Which types of cubic operator raise the lower bound

Example 1: trisilane with its Si2–H7 and Si2–H8 bonds stretched to 1.75 Å, in the valence orbitals of 6-31G

Trisilane (H₈Si₃, SMILES [SiH3][SiH2][SiH3], with its heavy atoms numbered from the left), with its Si2–H7 and Si2–H8 bonds stretched from 1.47 to 1.75 Å. Its nuclei are fixed at these points, in Å:
Si1 1.964 0 −0.398
Si2 0 0 0.826
Si3 −1.964 0 −0.398
H4 2.054 −1.173 −1.272
H5 2.054 1.173 −1.272
H6 3.183 0 0.414
H7 0 −1.368 1.918
H8 0 1.368 1.918
H9 −2.054 1.173 −1.272
H10 −2.054 −1.173 −1.272
H11 −3.183 0 0.414
We keep 20 electrons in 20 localized RHF/6-31G valence orbitals, freeze 30 core electrons and leave out everything beyond the span of the intrinsic atomic orbitals (built on a minimal ANO-RCC basis). Filled in Hartree–Fock: 1 = σ(Si1–Si2), 2 = σ(Si1–H4), 3 = σ(Si1–H5), 4 = σ(Si1–H6), 5 = σ(Si2–Si3), 6 = σ(Si2–H7), 7 = σ(Si2–H8), 8 = σ(Si3–H9), 9 = σ(Si3–H10), 10 = σ(Si3–H11). Empty: 11 = σ*(Si1–Si2), 12 = σ*(Si1–H4), 13 = σ*(Si1–H5), 14 = σ*(Si1–H6), 15 = σ*(Si2–Si3), 16 = σ*(Si2–H7), 17 = σ*(Si2–H8), 18 = σ*(Si3–H9), 19 = σ*(Si3–H10), 20 = σ*(Si3–H11).

H is the Hamiltonian in these orbitals, defined by its integrals rounded to doubles, and E₀ is its lowest singlet energy, in this finite basis and not the continuum. Energies are in millihartree, measured from the Hartree–Fock energy, rounded to −871.22315 hartree. Hartree–Fock means the solution that our iterations reach, which need not be the lowest. Bounds are proved, rounding errors included, and other numbers are only computed. The bounds are rounded outwards, and the windows between them come from the printed numbers, as do percentages. A solve can stop short of its optimum, usually by under 0.1 millihartree, so two solves of the same program can differ slightly.

A lower bound L comes from a semidefinite program that writes H − L as a sum of squares, plus terms that vanish at this electron number and spin. The P, Q and G conditions supply the squares O†O in which O is a sum of terms a_p a_q (P), of terms a†_p a†_q (Q), or of terms a†_p a_q and a constant (G). The T2′ condition supplies (C + u)†(C + u) + (C + v)(C + v)†, whose three-body parts cancel. Here C is a sum of cubic terms a†_p a_q a_r, and u and v are sums of single annihilators. We use the doublet part of T2′, in which C has spin ½ and is a sum of terms E_pq a_r, where E_pq = a†_p↑ a_q↑ + a†_p↓ a_q↓. The dual program minimizes the energy over one- and two-electron density matrices that give the vanishing terms a zero mean and no allowed square a negative one. No real state need have these relaxed density matrices. A square's mean is a quadratic form in its coefficients, so each condition says that this form's matrix has no negative eigenvalue. To write it, we normal-order the terms with respect to Hartree–Fock, and count distinct products of spin-orbital operators as orthonormal.

An upper bound comes from a trial state, for which we try two or more choices of orbitals and starting point, suggested by a rough solve with T2′, and keep the most promising. Apart from the bound, we compute the state's second-order perturbation correction, from a random sample of its terms if there are too many to sum.

A selected-CI trial state of about 1 million determinants in localized orbitals gives E₀ ≤ −163.7, and second-order perturbation theory would lower its energy by 0.24. P, Q and G give E₀ ≥ −234.5, so the window between the bounds is 70.8 wide.

The whole T2′ matrix has rows for 20³ = 8000 index triples pqr. It gives E₀ ≥ −165.3, a window of 1.6. We now build it up by type, with u and v ranging over all orbitals. We sort the orbitals into classes: b = 2–4, 6–10 (filled bonds to H); B = 12–14, 16–20 (empty antibonds to H); f = 1, 5 (other filled); e = 11, 15 (other empty). A pattern such as e†be stands for the terms a†_p a_q a_r with p in e, one of q and r in b and the other in e, and ∗ is any orbital. Each round tries adding each of several patterns, and keeps the one that gains most. We stop after 11 rounds, or sooner if we have 94% of the whole matrix's gain or fewer than three candidates.

Before trying a change, we find the lowest and the fifth-lowest eigenvalue of the enlarged T2′ matrix at the present relaxed density matrices, in thousandths. A negative eigenvalue is a violation, and any above −0.05 is shown as 0.

We consider the patterns with at most one ∗. A round's candidates are those that hold under 45% of all triples and would add something, counting as one any that would add the same triples. If that makes 20 or more, we cut them down to those that would add at least 10% to our triples, or at least 2% of all triples. If there are more than twelve candidates, we make a quick estimate of the lowest eigenvalue with each, and try the seven with the lowest estimates, and four others at random.

Round 1. We try 11 of the 66 candidates.
pattern | new triples | lowest eigenvalue | fifth
b†b∗ | 2048 | −8.7 | −7.9
b†B∗ | 2048 | −12.9 | −10.9
b†fe | 64 | −1.9 | −0.3
B†bb | 512 | −9.1 | −0.6
B†b∗ | 2048 | −15.8 | −11.8
B†B∗ | 2048 | −9.5 | −7.7
f†b∗ | 512 | −4.1 | −2.5
e†f∗ | 152 | −1.4 | 0
∗†bb | 1280 | −12.1 | −5.8
∗†BB | 1280 | −9.4 | −7.6
∗†ff | 80 | 0 | 0
Gains (here and below, from the unrounded bounds), largest first: B†b∗ 14.4, b†B∗ 12.0, ∗†bb 6.9, b†b∗ 6.8, B†B∗ 6.4, ∗†BB 4.4, B†bb 3.0, f†b∗ 0.49, e†f∗ 0.05, b†fe 0.03, ∗†ff 0.01.
We add B†b∗, which makes 2048 triples and gives E₀ ≥ −220.2, a window of 56.5.

Round 2, with B†b∗. We try 11 of the 31 candidates.
pattern | new triples | lowest eigenvalue | fifth
b†b∗ | 2048 | −13.3 | −11.2
b†B∗ | 2048 | −15.3 | −12.4
b†f∗ | 608 | −10.6 | −6.8
B†BB | 512 | −11.1 | −8.8
B†B∗ | 1024 | −15.7 | −10.8
B†e∗ | 352 | −13.2 | −5.1
f†b∗ | 512 | −7.9 | −5.1
e†b∗ | 512 | −14.3 | −5.5
∗†be | 384 | −8.7 | −5.8
∗†Be | 640 | −13.4 | −9.4
∗†fe | 160 | −14.0 | −5.4
Gains, largest first: b†B∗ 17.4, b†b∗ 16.7, e†b∗ 15.2, ∗†Be 12.4, B†B∗ 12.0, ∗†fe 8.3, b†f∗ 8.0, f†b∗ 7.5, ∗†be 5.6, B†BB 5.0, B†e∗ 4.8.
We add b†B∗, which makes 4096 triples and gives E₀ ≥ −202.8, a window of 39.1.

Round 3, with B†b∗ and b†B∗. We try 11 of the 26 candidates.
pattern | new triples | lowest eigenvalue | fifth
b†b∗ | 1024 | −10.7 | −5.9
b†f∗ | 352 | −9.8 | −4.3
B†Bf | 256 | −7.9 | −2.3
B†B∗ | 1024 | −11.1 | −6.5
B†e∗ | 352 | −10.2 | −4.7
f†B∗ | 512 | −10.4 | −5.2
e†bB | 256 | −4.9 | −3.2
∗†bb | 768 | −5.6 | −2.8
∗†bf | 384 | −9.9 | −5.7
∗†Bf | 384 | −8.5 | −4.6
∗†Be | 384 | −10.0 | −7.1
Gains, largest first: f†B∗ 10.6, ∗†bf 9.1, ∗†Be 8.7, B†B∗ 8.4, b†b∗ 7.7, b†f∗ 6.8, B†e∗ 6.8, ∗†Bf 6.5, ∗†bb 4.0, B†Bf 2.7, e†bB 2.5.
We add f†B∗, which makes 4608 triples and gives E₀ ≥ −192.2, a window of 28.5.

Round 4, with B†b∗, b†B∗ and f†B∗. We try 11 of the 23 candidates.
pattern | new triples | lowest eigenvalue | fifth
b†b∗ | 1024 | −7.8 | −3.1
b†e∗ | 352 | −6.6 | −3.8
B†B∗ | 1024 | −7.6 | −3.2
B†e∗ | 352 | −6.3 | −3.7
e†b∗ | 512 | −7.9 | −4.2
e†B∗ | 512 | −5.5 | −4.6
∗†bb | 768 | −4.0 | −2.2
∗†bf | 384 | −7.2 | −3.2
∗†Bf | 320 | −2.7 | −1.2
∗†Be | 320 | −6.7 | −3.3
∗†fe | 160 | −8.4 | −5.5
Gains, largest first: e†b∗ 8.5, ∗†fe 8.3, b†e∗ 6.2, B†B∗ 6.0, e†B∗ 5.8, b†b∗ 5.7, ∗†bf 5.6, B†e∗ 4.8, ∗†bb 4.4, ∗†Be 4.4, ∗†Bf 2.0.
We add e†b∗, which makes 5120 triples and gives E₀ ≥ −183.8, a window of 20.1.

Round 5, with B†b∗, b†B∗, f†B∗ and e†b∗. We try 11 of the 21 candidates.
pattern | new triples | lowest eigenvalue | fifth
b†bf | 256 | −4.0 | −0.5
b†b∗ | 1024 | −4.8 | −1.5
b†f∗ | 352 | −4.1 | −1.3
b†e∗ | 352 | −2.5 | −1.7
B†B∗ | 1024 | −4.4 | −2.0
B†f∗ | 352 | −2.9 | −1.9
B†e∗ | 352 | −3.9 | −1.7
f†b∗ | 256 | −3.3 | −2.0
∗†bf | 320 | −4.5 | −2.5
∗†Be | 320 | −4.0 | −2.3
∗†fe | 160 | −7.3 | −3.9
Gains, largest first: ∗†fe 7.1, b†b∗ 4.0, B†f∗ 3.8, B†B∗ 3.7, b†f∗ 3.5, b†e∗ 3.5, B†e∗ 3.1, f†b∗ 2.8, ∗†bf 2.7, ∗†Be 2.5, b†bf 1.6.
We add ∗†fe, which makes 5280 triples and gives E₀ ≥ −176.6, a window of 12.9.

Round 6, with B†b∗, b†B∗, f†B∗, e†b∗ and ∗†fe. We try 11 of the 20 candidates.
pattern | new triples | lowest eigenvalue | fifth
b†bb | 512 | −1.1 | −0.8
b†bf | 256 | −1.6 | −0.4
b†b∗ | 1024 | −2.5 | −1.5
b†f∗ | 288 | −1.6 | −0.7
B†BB | 512 | −1.6 | −1.0
B†B∗ | 1024 | −2.9 | −2.2
B†f∗ | 288 | −2.0 | −1.2
B†e∗ | 288 | −1.9 | −0.7
e†B∗ | 256 | −2.3 | −1.3
∗†bf | 320 | −1.9 | −0.9
∗†Be | 320 | −2.0 | −1.2
Gains, largest first: B†B∗ 2.8, b†b∗ 2.6, B†f∗ 2.3, e†B∗ 2.0, b†bb 1.7, b†f∗ 1.7, B†BB 1.7, B†e∗ 1.5, ∗†Be 1.3, ∗†bf 1.2, b†bf 0.76.
We add B†B∗, which makes 6304 triples and gives E₀ ≥ −173.8, a window of 10.1.

Round 7, with B†b∗, b†B∗, f†B∗, e†b∗, ∗†fe and B†B∗.
pattern | new triples | lowest eigenvalue | fifth
b†bb | 512 | −0.9 | −0.6
b†bf | 256 | −1.4 | −0.5
b†be | 256 | −0.8 | −0.6
b†b∗ | 1024 | −2.1 | −1.4
b†f∗ | 288 | −1.4 | −0.8
b†e∗ | 288 | −1.5 | −0.6
f†b∗ | 256 | −1.4 | −0.6
e†B∗ | 256 | −1.4 | −0.5
∗†bb | 640 | −1.4 | −0.9
∗†bf | 320 | −1.6 | −0.8
∗†be | 320 | −1.0 | −0.7
Gains, largest first: b†e∗ 2.6, b†b∗ 2.6, ∗†bb 2.1, b†f∗ 1.9, f†b∗ 1.9, ∗†be 1.5, b†bb 1.4, ∗†bf 1.4, e†B∗ 1.3, b†be 1.1, b†bf 1.0.
We add b†e∗, which makes 6592 triples and gives E₀ ≥ −171.2, a window of 7.5.

Round 8, with B†b∗, b†B∗, f†B∗, e†b∗, ∗†fe, B†B∗ and b†e∗.
pattern | new triples | lowest eigenvalue | fifth
b†bb | 512 | −0.6 | −0.4
b†bf | 256 | −1.2 | −0.4
b†b∗ | 768 | −1.8 | −0.7
b†f∗ | 288 | −1.4 | −0.4
f†b∗ | 256 | −0.8 | −0.4
e†B∗ | 256 | −1.1 | −0.4
∗†bb | 640 | −1.0 | −0.5
∗†bf | 320 | −1.4 | −0.7
Gains, largest first: b†b∗ 1.2, f†b∗ 1.2, ∗†bb 1.2, e†B∗ 1.0, ∗†bf 0.94, b†f∗ 0.89, b†bb 0.78, b†bf 0.72.
We add b†b∗, which makes 7360 triples and gives E₀ ≥ −169.9, a window of 6.2.

So 92% of the triples gain 64.6 of the possible 69.2, or 93%.

Example 2: trisilane with its Si3–H11 bond stretched to 2.45 Å, in the valence orbitals of 6-31G

The definitions and methods carry over from above, with every symbol now referring to this example.

Trisilane (H₈Si₃, SMILES [SiH3][SiH2][SiH3], with its heavy atoms numbered from the left), with its Si3–H11 bond stretched from 1.46 to 2.45 Å. Its nuclei are fixed at these points, in Å:
Si1 −0.393 1.982 0
Si2 0.822 0.013 0
Si3 −0.411 −1.946 0
H4 −1.267 2.076 −1.173
H5 −1.267 2.076 1.173
H6 0.424 3.198 0
H7 1.742 0.009 −1.152
H8 1.742 0.009 1.152
H9 −1.285 −2.032 1.173
H10 −1.285 −2.032 −1.173
H11 0.938 −3.991 0
We keep 20 electrons in 20 localized RHF/6-31G valence orbitals, freeze 30 core electrons and leave out everything beyond the span of the intrinsic atomic orbitals (built on a minimal ANO-RCC basis). Filled in Hartree–Fock: 1 = σ(Si1–Si2), 2 = σ(Si1–H4), 3 = σ(Si1–H5), 4 = σ(Si1–H6), 5 = σ(Si2–Si3), 6 = σ(Si2–H7), 7 = σ(Si2–H8), 8 = σ(Si3–H9), 9 = σ(Si3–H10), 10 = σ(Si3–H11). Empty: 11 = σ*(Si1–Si2), 12 = σ*(Si1–H4), 13 = σ*(Si1–H5), 14 = σ*(Si1–H6), 15 = σ*(Si2–Si3), 16 = σ*(Si2–H7), 17 = σ*(Si2–H8), 18 = σ*(Si3–H9), 19 = σ*(Si3–H10), 20 = σ*(Si3–H11).

Energies are in millihartree, measured from the Hartree–Fock energy, rounded to −871.15121 hartree.

A selected-CI trial state of about 1 million determinants in localized orbitals gives E₀ ≤ −178.9, and second-order perturbation theory would lower its energy by 0.28. P, Q and G give E₀ ≥ −249.8, so the window between the bounds is 70.9 wide.

The whole T2′ matrix has rows for 20³ = 8000 index triples pqr. It gives E₀ ≥ −180.7, a window of 1.8. We now build it up by type, with u and v ranging over all orbitals. We sort the orbitals into classes: b = 2–4, 6–10 (filled bonds to H); B = 12–14, 16–20 (empty antibonds to H); f = 1, 5 (other filled); e = 11, 15 (other empty). Each round tries adding each of several patterns, and keeps the one that gains most per new triple.

We consider the patterns with at most one ∗. If there are more than twelve candidates, we make a quick estimate of the lowest eigenvalue with each, and try the seven with the lowest ratio of that to (new triples)^0.6, and four others at random.

Round 1. We try 11 of the 66 candidates.
pattern | new triples | lowest eigenvalue | fifth
b†BB | 512 | −5.3 | −1.9
b†B∗ | 2048 | −15.9 | −11.1
B†bb | 512 | −8.7 | −0.4
B†bB | 1024 | −6.0 | −5.3
B†b∗ | 2048 | −15.8 | −12.1
B†ff | 32 | 0 | 0
f†f∗ | 152 | −4.0 | −1.7
e†be | 64 | −0.4 | 0
e†e∗ | 152 | −3.9 | −0.8
∗†bb | 1280 | −13.6 | −5.6
∗†fe | 160 | −4.1 | −1.6
Gains (here and below, from the unrounded bounds), largest first: B†b∗ 13.0, b†B∗ 11.0, ∗†bb 5.8, B†bB 2.5, B†bb 2.4, b†BB 0.42, ∗†fe 0.13, f†f∗ 0.10, e†e∗ 0.07, B†ff 0.00, e†be 0.00.
We add B†b∗, which makes 2048 triples and gives E₀ ≥ −236.8, a window of 57.9.

Round 2, with B†b∗. We try 11 of the 31 candidates.
pattern | new triples | lowest eigenvalue | fifth
b†bf | 256 | −7.7 | −3.6
b†be | 256 | −8.0 | −5.4
b†f∗ | 608 | −10.9 | −5.8
B†Bf | 256 | −7.8 | −4.4
B†Be | 256 | −12.0 | −3.8
B†B∗ | 1024 | −15.3 | −11.2
B†f∗ | 352 | −8.9 | −6.5
B†e∗ | 352 | −12.7 | −4.8
e†b∗ | 512 | −13.5 | −6.5
e†B∗ | 512 | −7.9 | −5.4
∗†fe | 160 | −13.9 | −5.5
Gains, largest first: e†b∗ 14.9, B†B∗ 12.5, e†B∗ 9.7, B†f∗ 8.3, ∗†fe 8.2, b†f∗ 7.9, B†e∗ 5.1, B†Bf 3.8, b†bf 3.1, b†be 2.9, B†Be 2.8.
We add ∗†fe, which makes 2208 triples and gives E₀ ≥ −228.6, a window of 49.7.

Round 3, with B†b∗ and ∗†fe. We try 11 of the 30 candidates.
pattern | new triples | lowest eigenvalue | fifth
b†bb | 512 | −6.0 | −4.6
b†be | 256 | −7.4 | −4.7
b†BB | 512 | −9.7 | −8.1
B†BB | 512 | −9.9 | −7.8
B†Bf | 256 | −6.4 | −4.3
B†f∗ | 288 | −8.8 | −5.9
B†e∗ | 288 | −7.2 | −4.4
f†B∗ | 512 | −9.4 | −6.0
e†bB | 256 | −3.8 | −2.9
e†b∗ | 512 | −11.2 | −4.6
∗†Bf | 640 | −9.5 | −7.1
Gains, largest first: e†b∗ 13.4, f†B∗ 11.6, ∗†Bf 11.1, B†f∗ 7.5, B†BB 5.3, b†BB 4.4, b†bb 4.2, B†Bf 3.6, B†e∗ 3.6, b†be 3.1, e†bB 1.8.
We add e†b∗, which makes 2720 triples and gives E₀ ≥ −215.2, a window of 36.3.

Round 4, with B†b∗, ∗†fe and e†b∗. We try 11 of the 28 candidates.
pattern | new triples | lowest eigenvalue | fifth
b†be | 256 | −2.5 | −1.5
b†BB | 512 | −9.7 | −7.3
B†BB | 512 | −9.9 | −7.1
B†Be | 256 | −3.3 | −1.9
B†B∗ | 1024 | −14.4 | −10.4
B†f∗ | 288 | −10.3 | −6.3
f†B∗ | 512 | −9.9 | −6.5
e†B∗ | 256 | −6.2 | −4.3
∗†bB | 1280 | −9.7 | −7.0
∗†bf | 320 | −5.2 | −3.4
∗†Bf | 640 | −11.0 | −7.3
Gains, largest first: ∗†Bf 10.7, f†B∗ 10.6, B†B∗ 9.2, ∗†bB 9.1, B†f∗ 9.0, B†BB 5.2, e†B∗ 5.0, b†BB 4.4, ∗†bf 3.4, B†Be 1.7, b†be 0.91.
We add B†f∗, which makes 3008 triples and gives E₀ ≥ −206.2, a window of 27.3.

Round 5, with B†b∗, ∗†fe, e†b∗ and B†f∗. We try 11 of the 26 candidates.
pattern | new triples | lowest eigenvalue | fifth
b†be | 256 | −2.4 | −1.4
b†BB | 512 | −10.3 | −8.4
b†Be | 256 | −2.0 | −1.0
b†B∗ | 2048 | −13.2 | −11.2
B†BB | 512 | −11.0 | −7.4
B†Be | 256 | −4.1 | −2.5
B†B∗ | 768 | −12.2 | −8.3
f†B∗ | 512 | −7.5 | −4.2
e†B∗ | 256 | −5.7 | −3.1
∗†BB | 1280 | −11.9 | −10.0
∗†Bf | 384 | −6.8 | −3.4
Gains, largest first: b†B∗ 11.6, ∗†BB 7.3, f†B∗ 5.7, ∗†Bf 5.4, b†BB 4.1, B†B∗ 3.9, e†B∗ 3.8, B†BB 2.8, B†Be 1.4, b†Be 1.3, b†be 0.91.
We add e†B∗, which makes 3264 triples and gives E₀ ≥ −202.4, a window of 23.5.

Round 6, with B†b∗, ∗†fe, e†b∗, B†f∗ and e†B∗. We try 11 of the 25 candidates.
pattern | new triples | lowest eigenvalue | fifth
b†bB | 1024 | −8.9 | −6.6
b†BB | 512 | −10.1 | −7.9
b†B∗ | 2048 | −12.5 | −10.7
b†f∗ | 544 | −4.7 | −3.9
B†BB | 512 | −11.4 | −8.4
B†B∗ | 768 | −11.5 | −8.4
B†e∗ | 288 | −1.7 | −0.9
f†B∗ | 512 | −5.9 | −3.3
∗†bb | 640 | −6.0 | −4.5
∗†BB | 1152 | −11.5 | −9.7
∗†Bf | 320 | −4.8 | −2.8
Gains, largest first: b†B∗ 10.2, ∗†BB 5.9, ∗†bb 5.8, b†bB 5.7, b†f∗ 4.7, f†B∗ 4.1, b†BB 3.5, B†B∗ 3.3, ∗†Bf 3.1, B†BB 2.9, B†e∗ 0.93.
We add ∗†Bf, which makes 3584 triples and gives E₀ ≥ −199.3, a window of 20.4.

Round 7, with B†b∗, ∗†fe, e†b∗, B†f∗, e†B∗ and ∗†Bf. We try 11 of the 23 candidates.
pattern | new triples | lowest eigenvalue | fifth
b†bb | 512 | −4.8 | −3.4
b†b∗ | 2048 | −9.8 | −7.1
b†BB | 512 | −7.1 | −3.6
b†B∗ | 1792 | −9.9 | −6.6
b†f∗ | 288 | −2.5 | −1.8
B†BB | 512 | −7.2 | −5.2
B†B∗ | 768 | −7.3 | −5.3
B†e∗ | 288 | −0.4 | −0.3
∗†bb | 640 | −5.5 | −4.1
∗†bB | 1280 | −6.7 | −4.9
∗†BB | 1152 | −7.7 | −5.9
Gains, largest first: b†b∗ 9.7, b†B∗ 7.8, ∗†bB 6.0, ∗†bb 5.3, b†bb 4.7, ∗†BB 4.7, b†BB 2.8, b†f∗ 2.5, B†B∗ 2.2, B†BB 1.9, B†e∗ 0.43.
We add b†bb, which makes 4096 triples and gives E₀ ≥ −194.6, a window of 15.7.

Round 8, with B†b∗, ∗†fe, e†b∗, B†f∗, e†B∗, ∗†Bf and b†bb. We try 11 of the 21 candidates.
pattern | new triples | lowest eigenvalue | fifth
b†bf | 256 | −1.9 | −1.4
b†BB | 512 | −6.4 | −3.5
b†Be | 256 | −1.1 | −0.6
B†BB | 512 | −5.2 | −3.5
B†B∗ | 768 | −5.4 | −3.6
f†bB | 256 | −2.6 | −1.7
f†b∗ | 512 | −3.6 | −2.2
f†B∗ | 448 | −3.2 | −1.8
∗†bB | 1280 | −4.2 | −3.6
∗†bf | 320 | −2.3 | −1.7
∗†BB | 1152 | −6.8 | −4.8
Gains, largest first: ∗†bB 4.0, ∗†BB 3.3, f†b∗ 2.8, f†B∗ 2.7, ∗†bf 2.3, b†bf 1.9, b†BB 1.6, B†B∗ 1.5, f†bB 1.3, b†Be 1.2, B†BB 1.2.
We add b†bf, which makes 4352 triples and gives E₀ ≥ −192.7, a window of 13.8.

Round 9, with B†b∗, ∗†fe, e†b∗, B†f∗, e†B∗, ∗†Bf, b†bb and b†bf. We try 11 of the 18 candidates.
pattern | new triples | lowest eigenvalue | fifth
b†bB | 1024 | −3.4 | −2.6
b†BB | 512 | −5.1 | −3.0
b†Be | 256 | −1.4 | −0.6
b†B∗ | 1792 | −6.1 | −3.5
B†BB | 512 | −4.5 | −3.0
B†Be | 256 | −0.2 | −0.1
B†B∗ | 768 | −4.6 | −3.1
f†b∗ | 512 | −1.8 | −1.3
f†B∗ | 448 | −1.8 | −1.0
∗†BB | 1152 | −5.6 | −3.8
∗†Be | 576 | −1.7 | −0.8
Gains, largest first: b†B∗ 4.9, ∗†BB 3.3, b†bB 2.5, ∗†Be 2.4, f†b∗ 2.0, f†B∗ 2.0, b†BB 1.6, b†Be 1.5, B†B∗ 1.3, B†BB 1.0, B†Be 0.29.
We add b†Be, which makes 4608 triples and gives E₀ ≥ −191.2, a window of 12.3.

Round 10, with B†b∗, ∗†fe, e†b∗, B†f∗, e†B∗, ∗†Bf, b†bb, b†bf and b†Be. We try 11 of the 17 candidates.
pattern | new triples | lowest eigenvalue | fifth
b†bB | 1024 | −2.9 | −1.9
b†BB | 512 | −5.0 | −1.9
b†B∗ | 1536 | −5.5 | −2.8
B†BB | 512 | −3.8 | −2.4
B†B∗ | 768 | −3.9 | −2.4
f†bB | 256 | −0.8 | −0.6
f†b∗ | 512 | −1.8 | −1.0
f†B∗ | 448 | −2.0 | −0.8
∗†bB | 1280 | −3.0 | −1.9
∗†be | 320 | −0.7 | −0.2
∗†BB | 1152 | −5.4 | −3.3
Gains, largest first: b†B∗ 3.5, ∗†BB 3.3, ∗†bB 2.6, f†B∗ 2.1, b†bB 2.1, b†BB 1.8, f†b∗ 1.8, B†B∗ 1.1, B†BB 0.85, ∗†be 0.72, f†bB 0.57.
We add f†B∗, which makes 5056 triples and gives E₀ ≥ −189.1, a window of 10.2.

Round 11, with B†b∗, ∗†fe, e†b∗, B†f∗, e†B∗, ∗†Bf, b†bb, b†bf, b†Be and f†B∗. We try 11 of the 13 candidates.
pattern | new triples | lowest eigenvalue | fifth
b†bB | 1024 | −2.9 | −1.6
b†be | 256 | −0.2 | −0.1
b†b∗ | 1280 | −3.2 | −1.7
b†BB | 512 | −5.5 | −2.4
b†B∗ | 1536 | −6.0 | −3.0
B†BB | 512 | −3.6 | −2.1
B†B∗ | 768 | −3.7 | −2.2
B†e∗ | 288 | −0.3 | −0.1
f†b∗ | 256 | −1.0 | −0.4
∗†be | 320 | −0.4 | −0.2
∗†BB | 1024 | −5.6 | −3.1
Gains, largest first: b†B∗ 3.5, ∗†BB 2.6, b†BB 2.2, b†b∗ 2.1, b†bB 1.7, f†b∗ 1.0, B†B∗ 0.98, B†BB 0.75, ∗†be 0.52, B†e∗ 0.33, b†be 0.26.
We add b†BB, which makes 5568 triples and gives E₀ ≥ −187.0, a window of 8.1.

So 70% of the triples gain 62.8 of the possible 69.1, or 91%.

Example 3: silylacetylene with its C2–C1–H4 angle at 75°, in the valence orbitals of 6-31G

The definitions and methods carry over from above, with every symbol now referring to this example.

Silylacetylene (C₂H₄Si, SMILES C#C[SiH3], with its heavy atoms numbered from the left), with its C2–C1–H4 angle set to 75°. Its nuclei are fixed at these points, in Å:
C1 −0.107 −2.021 0
C2 −0.064 −0.82 0
Si 0.003 1.027 0
H4 0.919 −1.786 0
H5 −0.676 1.508 1.206
H6 1.411 1.432 0
H7 −0.676 1.508 −1.206
We keep 16 electrons in 16 localized RHF/6-31G valence orbitals, freeze 14 core electrons and leave out everything beyond the span of the intrinsic atomic orbitals (built on a minimal ANO-RCC basis). Filled in Hartree–Fock: 1 = sp(C1), 2 = σ(C1–C2), 3 = πz(C1–C2), 4 = σ(C2–C1–H4), 5 = σ(C2–Si), 6 = σ(Si–H5), 7 = σ(Si–H6), 8 = σ(Si–H7). Empty: 9 = π*(C1–C2), 10 = πz*(C1–C2), 11 = σ*(C1–C2), 12 = σ*(C1–H4), 13 = σ*(C2–Si), 14 = σ*(Si–H5), 15 = σ*(Si–H6), 16 = σ*(Si–H7).

Energies are in millihartree, measured from the Hartree–Fock energy, rounded to −366.72455 hartree.

A selected-CI trial state of about 1 million determinants in localized orbitals gives E₀ ≤ −186.5, and second-order perturbation theory would lower its energy by 0.09. P, Q and G give E₀ ≥ −255.2, so the window between the bounds is 68.7 wide.

The whole T2′ matrix has rows for 16³ = 4096 index triples pqr. It gives E₀ ≥ −188.6, a window of 2.1. We now build it up by type, with u and v ranging over all orbitals. We sort the orbitals into classes: c = 1, 3, 4, 9, 10 (most correlated, with an occupation in the trial state more than 0.04 from Hartree–Fock's); f = 2, 5–8 (other filled); e = 11–16 (other empty). A pattern such as e†ce stands for the terms a†_p a_q a_r with p in e, one of q and r in c and the other in e, and ∗ is any orbital. Each round tries adding each of several patterns, and keeps the one that gains most per new triple.

We consider the patterns with at most one ∗. If there are more than twelve candidates, we make a quick estimate of the lowest eigenvalue with each, and try the seven with the lowest ratio of that to (new triples)^0.6, and four others at random.

Round 1. We try 11 of the 33 candidates.
pattern | new triples | lowest eigenvalue | fifth
c†cc | 125 | −11.0 | −8.1
c†c∗ | 675 | −19.5 | −14.3
f†cf | 250 | −3.3 | −1.8
f†ee | 180 | −14.4 | 0
e†cc | 150 | 0 | 0
e†c∗ | 810 | −6.7 | −4.5
e†ff | 150 | −12.8 | 0
e†e∗ | 936 | −8.2 | −7.2
∗†cc | 400 | −14.4 | −12.4
∗†ff | 400 | −14.0 | −5.6
∗†ee | 576 | −16.9 | −4.6
Gains (here and below, from the unrounded bounds), largest first: c†c∗ 11.8, ∗†ee 8.0, e†e∗ 6.8, ∗†ff 6.7, ∗†cc 6.3, f†ee 5.7, e†ff 4.4, e†c∗ 2.1, c†cc 1.6, f†cf 0.07, e†cc 0.00.
We add f†ee, which makes 180 triples and gives E₀ ≥ −249.5, a window of 63.0.

Round 2, with f†ee. We try 11 of the 32 candidates.
pattern | new triples | lowest eigenvalue | fifth
c†cc | 125 | −11.4 | −8.0
c†c∗ | 675 | −19.4 | −15.5
c†ff | 125 | −0.6 | 0
f†cf | 250 | −3.6 | −2.9
f†ce | 300 | −9.1 | 0
f†c∗ | 675 | −13.2 | −6.2
f†ff | 125 | −7.2 | −3.6
e†c∗ | 810 | −6.9 | −5.7
e†fe | 360 | −11.4 | −6.5
e†ee | 216 | −4.0 | −1.6
∗†cc | 400 | −14.5 | −12.5
Gains, largest first: c†c∗ 17.3, ∗†cc 8.0, e†fe 7.3, f†c∗ 5.4, e†c∗ 4.6, f†ce 3.1, f†ff 3.0, c†cc 2.2, e†ee 0.60, f†cf 0.35, c†ff 0.15.
We add c†c∗, which makes 855 triples and gives E₀ ≥ −232.2, a window of 45.7.

Round 3, with f†ee and c†c∗. We try 11 of the 28 candidates.
pattern | new triples | lowest eigenvalue | fifth
c†f∗ | 425 | −6.7 | −4.9
c†ee | 180 | −7.1 | −3.0
c†e∗ | 480 | −8.4 | −5.3
f†cc | 125 | −9.6 | −2.4
f†ce | 300 | −8.9 | −4.3
f†c∗ | 675 | −18.4 | −7.7
f†ff | 125 | −7.3 | −4.1
e†cc | 150 | −6.0 | −1.9
e†c∗ | 810 | −11.4 | −6.7
∗†cc | 275 | −10.1 | −4.0
∗†fe | 960 | −11.6 | −9.3
Gains, largest first: ∗†fe 18.5, f†c∗ 15.3, e†c∗ 13.9, c†e∗ 11.2, c†f∗ 7.5, ∗†cc 7.5, f†ce 7.3, c†ee 6.9, f†ff 5.0, f†cc 4.3, e†cc 3.8.
We add f†ff, which makes 980 triples and gives E₀ ≥ −227.2, a window of 40.7.

Round 4, with f†ee, c†c∗ and f†ff. We try 11 of the 27 candidates.
pattern | new triples | lowest eigenvalue | fifth
c†ff | 125 | −3.5 | −1.3
c†ee | 180 | −6.4 | −2.6
f†cc | 125 | −8.1 | −1.8
f†ce | 300 | −8.7 | −3.2
f†c∗ | 675 | −15.7 | −6.8
e†c∗ | 810 | −10.1 | −6.6
e†ff | 150 | −5.5 | −1.9
e†e∗ | 936 | −8.3 | −6.0
∗†cc | 275 | −8.8 | −3.7
∗†cf | 550 | −5.8 | −2.6
∗†ff | 275 | −7.9 | −4.5
Gains, largest first: e†e∗ 14.5, e†c∗ 13.8, f†c∗ 13.6, ∗†ff 8.6, f†ce 7.7, c†ee 7.0, ∗†cc 6.7, ∗†cf 5.2, f†cc 3.7, e†ff 3.7, c†ff 1.9.
We add c†ee, which makes 1160 triples and gives E₀ ≥ −220.1, a window of 33.6.

Round 5, with f†ee, c†c∗, f†ff and c†ee. We try 11 of the 24 candidates.
pattern | new triples | lowest eigenvalue | fifth
c†ff | 125 | −2.0 | −1.1
c†f∗ | 425 | −4.8 | −3.9
f†cc | 125 | −6.1 | −1.2
f†ce | 300 | −7.9 | −3.1
f†c∗ | 675 | −13.6 | −6.0
f†fe | 300 | −4.5 | −2.3
e†ff | 150 | −5.8 | −1.9
∗†cc | 275 | −6.5 | −2.2
∗†cf | 550 | −4.7 | −2.1
∗†ce | 660 | −9.2 | −5.5
∗†ff | 275 | −7.3 | −4.1
Gains, largest first: f†c∗ 13.5, ∗†ce 11.3, f†ce 8.3, ∗†ff 7.4, c†f∗ 5.2, ∗†cc 5.2, f†fe 4.9, ∗†cf 4.7, e†ff 3.7, f†cc 3.0, c†ff 1.3.
We add f†ce, which makes 1460 triples and gives E₀ ≥ −211.8, a window of 25.3.

Round 6, with f†ee, c†c∗, f†ff, c†ee and f†ce. We try 11 of the 21 candidates.
pattern | new triples | lowest eigenvalue | fifth
c†ff | 125 | −2.2 | −0.2
c†fe | 300 | −4.4 | −3.1
f†cc | 125 | −5.9 | −1.4
f†c∗ | 375 | −6.7 | −2.2
f†fe | 300 | −4.6 | −2.2
e†c∗ | 810 | −6.3 | −4.0
e†ff | 150 | −5.8 | −1.1
e†fe | 360 | −4.0 | −3.1
e†ee | 216 | −4.5 | −2.5
∗†cc | 275 | −6.6 | −2.0
∗†ff | 275 | −6.6 | −1.6
Gains, largest first: e†c∗ 7.1, ∗†cc 5.9, f†c∗ 5.2, ∗†ff 5.1, f†fe 4.8, f†cc 3.9, e†ff 3.8, e†ee 3.8, e†fe 3.3, c†fe 2.7, c†ff 0.70.
We add f†cc, which makes 1585 triples and gives E₀ ≥ −207.9, a window of 21.4.

Round 7, with f†ee, c†c∗, f†ff, c†ee, f†ce and f†cc. We try 11 of the 18 candidates.
pattern | new triples | lowest eigenvalue | fifth
c†fe | 300 | −3.7 | −2.6
f†cf | 250 | −1.9 | −0.9
f†fe | 300 | −4.7 | −2.2
f†f∗ | 550 | −5.7 | −3.3
e†c∗ | 810 | −5.5 | −3.6
e†ff | 150 | −5.9 | −1.1
e†f∗ | 810 | −7.7 | −4.8
e†ee | 216 | −4.5 | −2.6
∗†cf | 550 | −2.2 | −1.3
∗†ff | 275 | −6.2 | −1.5
∗†fe | 960 | −6.2 | −5.1
Gains, largest first: e†f∗ 10.1, ∗†fe 9.7, f†f∗ 6.9, e†c∗ 6.5, f†fe 5.2, ∗†ff 4.7, e†ee 3.9, e†ff 3.8, c†fe 2.4, ∗†cf 2.2, f†cf 1.2.
We add e†ff, which makes 1735 triples and gives E₀ ≥ −204.1, a window of 17.6.

Round 8, with f†ee, c†c∗, f†ff, c†ee, f†ce, f†cc and e†ff. We try 11 of the 16 candidates.
pattern | new triples | lowest eigenvalue | fifth
c†fe | 300 | −3.0 | −2.0
c†f∗ | 425 | −3.3 | −2.2
f†cf | 250 | −1.9 | −1.1
f†fe | 300 | −3.3 | −1.6
f†f∗ | 550 | −4.1 | −2.3
e†cc | 150 | −2.0 | −0.9
e†c∗ | 810 | −4.1 | −3.0
e†fe | 360 | −3.6 | −3.0
e†ee | 216 | −2.7 | −1.9
e†e∗ | 936 | −5.4 | −4.3
∗†cf | 550 | −2.9 | −1.4
Gains, largest first: e†e∗ 8.1, e†c∗ 6.9, f†f∗ 5.2, e†fe 4.2, f†fe 3.8, c†f∗ 3.3, e†ee 3.2, ∗†cf 3.1, e†cc 2.4, c†fe 2.3, f†cf 1.5.
We add e†cc, which makes 1885 triples and gives E₀ ≥ −201.7, a window of 15.2.

Round 9, with f†ee, c†c∗, f†ff, c†ee, f†ce, f†cc, e†ff and e†cc. We try 11 of the 15 candidates.
pattern | new triples | lowest eigenvalue | fifth
c†ff | 125 | −0.9 | −0.2
c†f∗ | 425 | −2.5 | −2.1
f†cf | 250 | −2.0 | −1.2
f†fe | 300 | −3.3 | −1.6
f†f∗ | 550 | −4.1 | −2.4
e†fe | 360 | −3.7 | −3.1
e†f∗ | 660 | −4.2 | −3.4
e†ee | 216 | −2.4 | −1.5
e†e∗ | 936 | −5.3 | −4.3
∗†cf | 550 | −3.1 | −1.8
∗†fe | 960 | −5.2 | −4.4
Gains, largest first: ∗†fe 7.6, e†e∗ 7.4, e†f∗ 7.0, f†f∗ 5.0, e†fe 4.1, f†fe 3.7, ∗†cf 3.6, c†f∗ 2.9, e†ee 2.6, f†cf 1.5, c†ff 0.89.
We add f†fe, which makes 2185 triples and gives E₀ ≥ −198.0, a window of 11.5.

Round 10, with f†ee, c†c∗, f†ff, c†ee, f†ce, f†cc, e†ff, e†cc and f†fe. We try 11 of the 13 candidates.
pattern | new triples | lowest eigenvalue | fifth
c†fe | 300 | −1.6 | −1.2
c†f∗ | 425 | −1.9 | −1.2
f†cf | 250 | −1.6 | −0.7
e†ce | 360 | −2.1 | −1.1
e†c∗ | 660 | −2.4 | −1.6
e†fe | 360 | −2.2 | −1.7
e†f∗ | 660 | −2.9 | −2.0
e†ee | 216 | −1.7 | −1.3
e†e∗ | 936 | −3.4 | −2.9
∗†cf | 550 | −2.2 | −1.1
∗†fe | 660 | −3.0 | −2.1
Gains, largest first: e†e∗ 5.7, e†f∗ 4.9, e†c∗ 4.0, ∗†fe 3.9, ∗†cf 3.1, e†fe 2.7, e†ee 2.6, c†f∗ 2.2, e†ce 2.2, c†fe 1.5, f†cf 1.3.
We add e†ee, which makes 2401 triples and gives E₀ ≥ −195.4, a window of 8.9.

Round 11, with f†ee, c†c∗, f†ff, c†ee, f†ce, f†cc, e†ff, e†cc, f†fe and e†ee.
pattern | new triples | lowest eigenvalue | fifth
c†ff | 125 | −0.7 | −0.1
c†fe | 300 | −2.2 | −1.0
c†f∗ | 425 | −2.5 | −1.1
f†cf | 250 | −1.3 | −0.5
e†cf | 300 | −1.3 | −0.4
e†ce | 360 | −1.9 | −1.0
e†c∗ | 660 | −2.1 | −1.3
e†fe | 360 | −1.7 | −0.5
e†f∗ | 660 | −2.8 | −0.9
e†e∗ | 720 | −2.5 | −1.3
∗†cf | 550 | −2.0 | −1.0
∗†fe | 660 | −2.4 | −1.3
Gains, largest first: e†c∗ 3.8, e†f∗ 3.5, e†e∗ 3.1, ∗†cf 3.1, ∗†fe 2.6, c†f∗ 2.1, e†cf 2.0, e†ce 2.0, c†fe 1.4, e†fe 1.4, f†cf 1.3, c†ff 0.64.
We add e†cf, which makes 2701 triples and gives E₀ ≥ −193.4, a window of 6.9.

So 66% of the triples gain 61.8 of the possible 66.6, or 93%.